28 particles with the Riesz repulsion 1/r⁹ in a periodic 3D cell

28 identical classical particles lie in a periodic cell of volume 28, which is a cube. They and their images interact by v(r) = 1/r⁹. Enclose e₀, the least value of the energy per particle e.

Bounds are rounded outwards (lower ones down, upper ones up). Gaps come from the printed bounds.

The edges are 3.037, 3.037, 3.037, and the wave exp(2πik·x) with indices (n₁ n₂ n₃) has k² = q/9.221, where q = n₁² + n₂² + n₃². Take Ewald's split v = s + w with s = ∫ exp(−τr²) τ^(7/2) dτ/Γ(9/2) over τ > π, and let a hat denote the Fourier transform. Then e = b + ½ Σ s(r) + ½ Σ m ŵ(k). The first sum is over a particle's partners and images, averaged over particles, and the second over k ≠ 0, with m = |Σ exp(2πik·x)|²/784. The constant is b = [ŵ(0) − w(0)]/2 = 0.825. Both sums are nonnegative, so e₀ ≥ 0.82.

A Bravais lattice fits if its reciprocal basis has integer indices with determinant ±28. The best found are:
basis | q | first three r (partners) | ½ Σ s | ½ Σ m ŵ | e, at most
(1 0 3) (1 −3 1) (2 2 −2) | 10, 11, 12 | 1.051 (2), 1.063 (2), 1.106 (2) | 1.31 | 0.24 | 2.38
(3 −1 1) (1 −3 −1) (1 2 −2) | 11, 11, 9 | 1.029 (2), 1.063 (2), 1.074 (2) | 1.50 | 0.26 | 2.59
(1 0 3) (3 −1 0) (0 3 −1) | 10, 10, 10 | 1.035 (6), 1.283 (6), 1.315 (2) | 1.60 | 0.26 | 2.69
(2 −2 1) (2 2 1) (3 0 −2) | 9, 9, 13 | 0.97 (2), 1.09 (4), 1.173 (4) | 1.77 | 0.28 | 2.88
None of 304 numerical descents beats the first.

Following Delsarte and Yudin, move a function g(x) = Σ g_k cos(2πk·x)/28 from the first sum to the second. Both stay nonnegative if g lies below s summed over images and g_k ≥ −ŵ(k), and the bound rises by [g₀ − g(0)]/2. Linear programs find g, and Taylor bounds on boxes prove the inequality. Gaps are relative to the 1.56 between b and the upper bound. Unused waves have g_k = 0, so their ½ Σ m ŵ is dropped, which is listed for the best trial on the same scale. The relaxed (dual) optimum can give an unused wave an impossible m ≤ −0.002, and the first with k² < 5.5 is named.
q up to | waves | lower bound | gap | dropped | violated | seconds
3 | 26 | 0.98 | 90% | 15% | m(2 0 0) = −0.73 | 0.1
6 | 80 | 1.77 | 39% | 15% | m(2 2 0) = −0.15 | 0.4
11 | 170 | 1.99 | 25% | 4.6% | m(3 2 2) = −0.13 | 0.3
22 | 460 | 2.14 | 15% | under 0.1% | m(4 2 2) = −0.059 | 0.7
33 | 798 | 2.17 | 13% | under 0.1% | m(5 3 2) = −0.010 | 1.3
45 | 1308 | 2.17 | 13% | under 0.1% | m(5 4 3) = −0.028 | 3.3
So 2.17 ≤ e₀ ≤ 2.38.

Some waves of the best certificate, with m averaged over those related by symmetry (uncertified; 0 means zero within the solvers' tolerance):
indices | number | q | k | ŵ | ŵ + g_k | m, relaxed | m, trial
(1 0 0) | 6 | 1 | 0.329 | 3.04 | 8.88 | 0 | 0
(1 1 0) | 12 | 2 | 0.466 | 1.93 | 5.84 | 0 | 0
(1 1 1) | 8 | 3 | 0.570 | 1.24 | 3.78 | 0 | 0
(2 0 0) | 6 | 4 | 0.659 | 0.809 | 2.47 | 0 | 0
(2 1 0) | 24 | 5 | 0.736 | 0.532 | 1.44 | 0 | 0
(2 1 1) | 24 | 6 | 0.807 | 0.352 | 0.838 | 0 | 0
(2 2 0) | 12 | 8 | 0.931 | 0.157 | 0.14 | 0 | 0
(2 2 1) | 24 | 9 | 0.988 | 0.105 | 0.084 | 0 | 0
(3 0 0) | 6 | 9 | 0.988 | 0.105 | 0.010 | 0 | 0
(3 1 0) | 24 | 10 | 1.041 | 0.0710 | 0 | 0.021 | 0.083
(3 1 1) | 24 | 11 | 1.092 | 0.0480 | 0 | 0.20 | 0.17
(2 2 2) | 8 | 12 | 1.141 | 0.0325 | 0 | 0.29 | 0.25
(3 2 0) | 24 | 13 | 1.187 | 0.0221 | 0 | 0.14 | 0.083
(3 2 1) | 48 | 14 | 1.232 | 0.0150 | 0 | 0.033 | 0.042
(4 0 0) | 6 | 16 | 1.317 | 0.00702 | 0 | 0.16 | 0
(4 2 1) | 48 | 21 | 1.509 | 0.00107 | 0.022 | 0 | 0.083
Over all waves, and from unrounded values, the trial's ½ Σ (ŵ + g_k) m is 23% of the gap, with 21% from (4 2 1), and its pairs' s − g is the rest.

The infinite fcc crystal has e = 2.21. That lies within the enclosure, so no frustration is proved.